Onsager's bound for 56 ions in a round harmonic trap

56 classical point ions move in three dimensions: 6 of kind A (charge q = 2, stiffness s = 1) and 50 of kind B (charge q = 1, stiffness s = 8). A pair at distance r has the energy qq′/r, and the trap gives each particle qsρ²/2, where ρ is its distance from the centre. A charge 4 of the same sign is fixed at the centre. Enclose the lowest energy E₀.

Bounds are rounded outwards (lower ones down, upper ones up). Percentage gaps come from the printed bounds.

Onsager's idea is to smear each charge over a ball of radius a. By Newton's theorem that can only lower the repulsions, and it adds the self-energy 3q²/(5a). The result is a charged fluid, whose energy is convex in its density, so it can't lie below the fluid's equilibrium.

The fluid. A layer that encloses the charge y balances at ρ³ = y/s, and adds (3/2)(sy²)^(1/3) per unit charge, whose integral is 0.9(sy⁵)^(1/3). Stiffer kinds lie inside, with empty gaps between them.
kind | y | ρ | energy
B | 4 to 54 | 0.794 to 1.89 | 1370.52
A | 54 to 66 | 3.78 to 4.041 | 275.77
The total is 1646.29.

Smearing also raises a particle's trap energy by (3/10)qsa². The two costs are least at a³ = q/s, when the ball has the fluid's density, and then total 0.9q²/a. The table uses the unrounded a.
kind | a | cost each | cost in all
A | 1.2599 | 2.85732 | 17.14
B | 0.5 | 1.8 | 90.00
Subtracting 107.14 gives E₀ ≥ 1539.1.

The best of 300 numerical descents gives 1539.1 ≤ E₀ ≤ 1551.1. Its particles lie at these ρ:
kind | fluid | crystal | 2a | median distance to the nearest particle of any kind
A | 3.78–4.04 | 6 at 3.85 | 2.52 | 2.46
B | 0.79–1.89 | 8 at 0.99, 42 at 1.39–1.58 | 1.00 | 0.77

Overlapping balls account for 3.0% of the gap (uncertified, from unrounded values): 144 BB pairs within 1.00, the closest at 0.77. The rest is the smeared crystal's energy above the fluid's. Relative to the correlation energy, 95.19, by which the crystal undercuts the 1646.29 of the fluid, the gap is 13%. Other shapes, each at its best size, do no better:
smearing | lower bound | gap
hollow spheres | 1533.7 | 18%
Gaussian clouds | 1535.5 | 16%
balls of one radius, 0.564 | 1528.2 | 24%

By the virial theorem the trap holds a third of E₀, so in any ground state its energy is between 513.0 and 517.1.